Ising model on the close-packed bilayer, with J₁, J₁′, J₂, J₃ and h

The infinite close-packed bilayer consists of the integer points (x, y, z) with z = 0 or 1 and x − y ≡ z mod 3, with metric R² = x² + xy + y² + 2z². Each site has a spin σ = ±1, and H = Σ J σᵢσⱼ − Σ h σᵢ, counting each pair once, with couplings labelled by symmetry class.

class | R² | example | pairs per site
1 | 3 | (0,0,0) to (1,1,0), Δz = 0 | 3
1′ | 3 | (0,0,0) to (1,0,1), Δz = ±1 | 3/2
2 | 6 | (0,0,0) to (0,2,1) | 3/2
3 | 9 | (0,0,0) to (3,0,0), Δz = 0 | 3

Bound the ground-state energy per site, E₀, for (J₁, J₁′, J₂, J₃, h) = (4, −1, −1, 1, 16), (3, 1, −1, 2, 2), (12, −12, −3, 1, 1), (4, 4, 1, 2, 48), (4, 4, −1, −1, 29) and (5, 5, 2, 1, 21).

With spatial averages M = ⟨σ⟩ and C = ⟨σᵢσⱼ⟩, the energy per site is E = 3J₁C₁ + (3/2)J₁′C₁′ + (3/2)J₂C₂ + 3J₃C₃ − hM. An inequality that holds in every state of a small cluster can be averaged over all the cluster's symmetry images. That makes it a linear constraint on these moments in any configuration, periodic or not. Below, a, b, c, … are the values on a cluster's sites, in order, and brackets give the classes of their pairs. Each step adds a constraint that the last optimum violates, and minimizes E again. The steps were picked from a wider search, with the final certificate known.

For (4, −1, −1, 1, 16), E = −16M + 12C₁ − (3/2)C₁′ − (3/2)C₂ + 3C₃. Term by term, E ≥ −34 at the moments (M, C₁, C₁′, C₂, C₃) = (1, −1, 1, 1, −1).
On the pair a (0,0,0), b (1,1,0) [in class 1], L₁ = ⟨(1−a)(1−b)⟩ = 1 − 2M + C₁ ≥ 0. It was −2 at the last optimum; now linear programming gives E ≥ −18 at (0, −1, 1, 1, −1).
On the right triangle a (0,0,0), b (1,1,0), c (0,2,1) [ab in class 1; bc in 1′; ac in 2], ⟨(a+b−c)²⟩ = 3 + 2C₁ − 2C₁′ − 2C₂ ≥ 1, as the sum is odd, so L₂ = 1 + C₁ − C₁′ − C₂ ≥ 0. It was −2; now E ≥ −15 at (0, −1, 1, −1, −1).
On (0,0,0), (3,0,0), (0,3,0) [all pairs in class 3], (a+b+c)² ≥ 1 gives L₃ = 1 + 3C₃ ≥ 0. It was −2; now E ≥ −13 at (0, −1, 1, −1, −1/3).
On (0,0,0), (1,1,0), (−1,2,0) [all pairs in class 1], (a+b+c)² ≥ 1 gives L₄ = 1 + 3C₁ ≥ 0. It was −2; now E ≥ −34/3 at (1/3, −1/3, 1, −1/3, −1/3).
On the centred triangle a (0,0,0), b (3,0,0), c (1,1,0), d (0,3,0) [ac, bc, cd in 1; ab, ad, bd in 3], ⟨(a+b+c+d−1)²⟩ = 5 − 8M + 6C₁ + 6C₃ ≥ 1, so L₅ = 2 − 4M + 3C₁ + 3C₃ ≥ 0. It was −4/3; now E ≥ −10 at (1/3, −1/3, 1, −1/3, 1/9).
On the tetrahedron a (0,0,0), b (1,1,0), c (−1,2,0), d (1,0,1) [ab, ac, bc in 1; ad, bd in 1′; cd in 2], ⟨(a+b+c−d−1)²⟩ = 5 − 4M + 6C₁ − 4C₁′ − 2C₂ ≥ 1, so L₆ = 2 − 2M + 3C₁ − 2C₁′ − C₂ ≥ 0. It was −4/3, but (1/3, −1/3, −1/3, 1, 1/9) still reaches −10.
On the regular tetrahedron a (2,−1,0), b (0,0,0), c (1,1,0), d (1,0,1) [ab, ac, bc in 1; ad, bd, cd in 1′], ⟨(a+b+c+d−1)²⟩ = 5 − 8M + 6C₁ + 6C₁′ ≥ 1, so L₇ = 2 − 4M + 3C₁ + 3C₁′ ≥ 0. It was −4/3; now E ≥ −19/2 at (1/2, 0, 0, 1, 0).
The certificate is E + 19/2 = (63/16)L₁ + L₅ + (21/16)L₆ + (3/8)L₇ + (3/16)(1 − C₂), in which no term is negative. From above, a search of periodic cells suggests σ = −1 only at (0,0,0), (0,2,1), with periods (2,2,0), (−2,4,0) (8-site cell). Per cell 12 of 24, 6 of 12, 0 of 12 and 12 of 24 pairs are antiparallel, which matches the optimum, so E₀ = −19/2.
Relative to the ordering energy (a uniformly random configuration’s energy minus this one’s), 19/2, the gap went 258%, 89%, 58%, 37%, 19%, 5.3%, 5.3%, 0, and dropping one constraint reopens it to 35% (L₁), 12% (L₅), 5.3% (L₆) or 5.3% (L₇). For general couplings the multipliers are (15h − 42J₁ − 9J₁′ − 18J₃)/16 on L₁, J₃ on L₅, (18J₁ − 3J₁′ − 6J₃ − 3h)/16 on L₆, (6J₁ + 3J₁′ − 2J₃ − h)/8 on L₇ and (3J₁′ + 6J₃ + 3h − 18J₁ − 24J₂)/16 on (1 − C₂). Varying J₂ alone, the proof holds for J₂ ≤ −7/8.

For (3, 1, −1, 2, 2), E = −2M + 9C₁ + (3/2)C₁′ − (3/2)C₂ + 6C₃. With L₁ to L₇, E ≥ −7 at (0, −1/3, −1/3, 1, −1/3).
The certificate is E + 7 = 2L₃ + (5/2)L₄ + (1/2)L₇ + (3/2)(1 − C₂). Take σ = −1 only where x + y ≡ 0 mod 2 (4-site cell). Per cell 8 of 12, 4 of 6, 0 of 6 and 8 of 12 pairs are antiparallel, which matches the optimum, so E₀ = −7.
Relative to the ordering energy, 7, dropping one constraint reopens the gap to 57% (L₃), 71% (L₄) or 14% (L₇). For general couplings the multipliers are (2J₁′ + 4J₃ − h)/4 on L₃, (4J₁ − h)/4 on L₄, (h − 2J₁′)/4 on L₅, J₁′/2 on L₇ and −3J₂/2 on (1 − C₂). Varying J₁′ alone, the proof holds for 0 ≤ J₁′ ≤ 1.

For (12, −12, −3, 1, 1), E = −M + 36C₁ − 18C₁′ − (9/2)C₂ + 3C₃. With L₁ to L₇, E ≥ −175/6 at (−1/3, −1/3, 1, −1/3, −1/3).
On (0,0,0), (1,1,0), (1,0,1) [ab in 1; ac, bc in 1′], (a+b−c)² ≥ 1 gives L₈ = 1 + C₁ − 2C₁′ ≥ 0. It was −4/3; now E ≥ −41/2 at (0, −1/3, 1/3, 1/3, −1/3).
On a (2,−1,0), b (0,0,0), c (3,0,0), d (1,1,0), e (1,0,1) [ab, ac, ad, bd, cd in 1; ae, be, de in 1′; ce in 2; bc in 3], ⟨(a+b+c+d−e)²⟩ = 5 + 10C₁ − 6C₁′ − 2C₂ + 2C₃ ≥ 1, so L₉ = 2 + 5C₁ − 3C₁′ − C₂ + C₃ ≥ 0. It was −4/3; now E ≥ −33/2 at (0, −1/3, 1/3, 1/3, 1).
On a (0,0,0), b (1,1,0), c (−1,2,0), d (1,0,1), e (0,2,1) [ab, ac, bc, de in 1; ad, bd, be, ce in 1′; ae, cd in 2], ⟨(a+b+c−d−e)²⟩ = 5 + 8C₁ − 8C₁′ − 4C₂ ≥ 1, so L₁₀ = 1 + 2C₁ − 2C₁′ − C₂ ≥ 0. It was −2/3; now E ≥ −95/6 at (1/3, −1/3, 1/3, −1/3, 1/3).
On the sites of L₇, ⟨(a+b+c−d−1)²⟩ = 5 − 4M + 6C₁ − 6C₁′ ≥ 1, so L₁₁ = 2 − 2M + 3C₁ − 3C₁′ ≥ 0. It was −2/3; now E ≥ −31/2 at (0, −1/3, 1/3, −1/3, 1/3).
The certificate is E + 31/2 = (19/4)L₄ + (9/4)L₈ + 3L₉ + (3/2)L₁₀ + (1/2)L₁₁. Take σ = −1 only where y ≡ 0, 1 mod 4 (8-site cell). Per cell 16 of 24, 4 of 12, 8 of 12 and 8 of 24 pairs are antiparallel, which matches the optimum, so E₀ = −31/2.
Relative to the ordering energy, 31/2, the gap went 88%, 32%, 6.5%, 2.2%, 0, and dropping one constraint reopens it to 42% (L₄), 9.7% (L₈), 13% (L₉), 6.5% (L₁₀) or 2.2% (L₁₁). The simpler choice of σ = −1 only where x + y + z ≡ 0 mod 2 (4-site cell) has moments (0, −1/3, 1/3, −1, −1/3), so the certificate's nonzero term is L₁₀ = 2/3, and it lies (3/2)·(2/3) = 1 above the lower bound.

For (4, 4, 1, 2, 48), E = −48M + 12C₁ + 6C₁′ + (3/2)C₂ + 6C₃. With L₁ to L₁₁, E ≥ −83/2 at (1, 1, −1/3, −1, −1/3).
On (0,0,0), (3,0,0) [in class 3], L₁₂ = ⟨(1−a)(1−b)⟩ = 1 − 2M + C₃ ≥ 0. It was −4/3; now E ≥ −67/2 at (1, 1, −1/3, −1, 1).
On (0,0,0), (1,0,1) [in class 1′], L₁₃ = ⟨(1−a)(1−b)⟩ = 1 − 2M + C₁′ ≥ 0. It was −4/3; now E ≥ −51/2 at (1, 1, 1, −1, 1).
On (0,0,0), (0,2,1) [in class 2], L₁₄ = ⟨(1−a)(1−b)⟩ = 1 − 2M + C₂ ≥ 0. It was −2; now E ≥ −24 at (1/2, 0, 0, 0, 0).
On the sites of L₉, ⟨(a+b+c+d+e−2)²⟩ = 9 − 20M + 10C₁ + 6C₁′ + 2C₂ + 2C₃ ≥ 1, so L₁₅ = 4 − 10M + 5C₁ + 3C₁′ + C₂ + C₃ ≥ 0. It was −1; now E ≥ −237/10 at (3/5, 1/5, 1/5, 1/5, 1/5).
On the regular octahedron a (0,0,0), b (1,1,0), c (−1,2,0), d (1,0,1), e (−1,1,1), f (0,2,1) [ab, ac, bc, de, df, ef in 1; ad, ae, bd, bf, ce, cf in 1′; af, be, cd in 2], ⟨(a+b+c+d+e+f−3)²⟩ = 15 − 36M + 12C₁ + 12C₁′ + 6C₂ ≥ 1, so L₁₆ = 7 − 18M + 6C₁ + 6C₁′ + 3C₂ ≥ 0. It was −4/5; now E ≥ −47/2 at (2/3, 1/3, 1/3, 1/3, 1/3).
The certificate is E + 47/2 = (21/2)L₁ + 6L₁₂ + (9/2)L₁₃ + (3/4)L₁₄ + (1/4)L₁₆. Take σ = −1 only where 4x − y ≡ 0, 7 mod 18 (12-site cell). Per cell 12 of 36, 6 of 18, 6 of 18 and 12 of 36 pairs are antiparallel, which matches the optimum, so E₀ = −47/2.
Relative to the ordering energy, 47/2, the gap went 77%, 43%, 8.5%, 2.1%, 0.85%, 0, and dropping one constraint reopens it to 7.4% (L₁), 30% (L₁₂), 13% (L₁₃), 4.3% (L₁₄) or 0.85% (L₁₆). As C₂ = 1/3 − L₁ − L₁₃ + (1/2)L₁₄ + (1/6)L₁₆, any configuration within ε of E₀ has 1/3 − (2/9)ε ≤ C₂ ≤ 1/3 + (2/3)ε.

For (4, 4, −1, −1, 29), E = −29M + 12C₁ + 6C₁′ − (3/2)C₂ − 3C₃. With L₁ to L₁₆, E ≥ −19 at (1/2, 0, 0, 1, 1).
On (0,0,0), (3,0,0), (1,0,1) [ac in 1′; bc in 2; ab in 3], (a−b+c)² ≥ 1 gives L₁₇ = 1 + C₁′ − C₂ − C₃ ≥ 0. It was −1; now E ≥ −101/6 at (2/3, 1/3, 1/3, 1/3, 1).
The certificate is E + 101/6 = 10L₁ + (3/2)L₁₃ + (1/3)L₁₆ + (5/2)L₁₇ + (1/2)(1 − C₃). Take σ = −1 only where 3x + z ≡ 1 mod 9 (6-site cell). Per cell 6 of 18, 3 of 9, 3 of 9 and 0 of 18 pairs are antiparallel, which matches the optimum, so E₀ = −101/6.
Relative to the ordering energy, 101/6, the gap went 13%, 0, and dropping one constraint reopens it to 9.9% (L₁), 2.0% (L₁₃), 4.0% (L₁₆) or 13% (L₁₇). The simpler choice of σ = +1 everywhere has moments (1, 1, 1, 1, 1), so the certificate's nonzero term is L₁₆ = 4, and it lies (1/3)·4 = 4/3 above the lower bound.

For (5, 5, 2, 1, 21), E = −21M + 15C₁ + (15/2)C₁′ + 3C₂ + 3C₃. With L₁ to L₁₇, E ≥ −23/2 at (0, −1/3, −1/3, −1, −1/3).
On the sites of L₁₆, ⟨(a+b+c+d+e+f−1)²⟩ = 7 − 12M + 12C₁ + 12C₁′ + 6C₂ ≥ 1, so L₁₈ = 1 − 2M + 2C₁ + 2C₁′ + C₂ ≥ 0. It was −4/3; now E ≥ −215/22 at (3/11, −1/3, 5/33, −1/11, 1/33).
On the rhombus a (2,−1,0), b (0,0,0), c (3,0,0), d (1,1,0) [ab, ac, ad, bd, cd in 1; bc in 3], ⟨(a+b+c+d−1)²⟩ = 5 − 8M + 10C₁ + 2C₃ ≥ 1, so L₁₉ = 2 − 4M + 5C₁ + C₃ ≥ 0. It was −8/11; now E ≥ −129/14 at (2/7, −1/7, −1/7, 1/7, −1/7).
On a (2,−1,0), b (0,0,0), c (−2,1,0), d (1,1,0), e (−1,2,0), f (0,3,0), g (1,0,1), k (−1,1,1), l (0,2,1), add these lines, whose means follow the arrows:
  −2(a + c + f + g + k + l) − 4(b + d + e) → −24M
  2(bd + be + de) + ab + ad + bc + ce + df + ef + gk + gl + kl → 15C₁
  ag + bg + bk + ck + dg + dl + ek + el + fl → 9C₁′
  bl + dk + eg → 3C₂
  ae + bf + cd → 3C₃
Over 2⁹ states the least sum is −10, so L₂₀ = 10 − 24M + 15C₁ + 9C₁′ + 3C₂ + 3C₃ ≥ 0. It was −2/7; now E ≥ −55/6 at (1/3, −1/9, 1/9, −1/3, −1/9).
The certificate is E + 55/6 = (1/4)L₅ + (1/6)L₁₆ + L₁₈ + (3/4)L₁₉ + (1/2)L₂₀. Take σ = −1 only where 4x − y ≡ 0, 1, 7, 12 mod 18 (12-site cell). Per cell 20 of 36, 8 of 18, 12 of 18 and 20 of 36 pairs are antiparallel, which matches the optimum, so E₀ = −55/6.
Relative to the ordering energy, 55/6, the gap went 25%, 6.6%, 0.52%, 0, and dropping one constraint reopens it to 0.66% (L₅), 7.3% (L₁₈), 3.6% (L₁₉) or 0.52% (L₂₀). Dropping just L₁₆ costs nothing. As C₂ = −1/3 + (1/2)L₅ + (1/2)L₁₆ + (3/2)L₁₈ + (1/2)L₁₉ − (2/3)L₂₀, any configuration within ε of E₀ has −1/3 − (4/3)ε ≤ C₂ ≤ −1/3 + 3ε.

The searches whose results were kept took 0.8 s.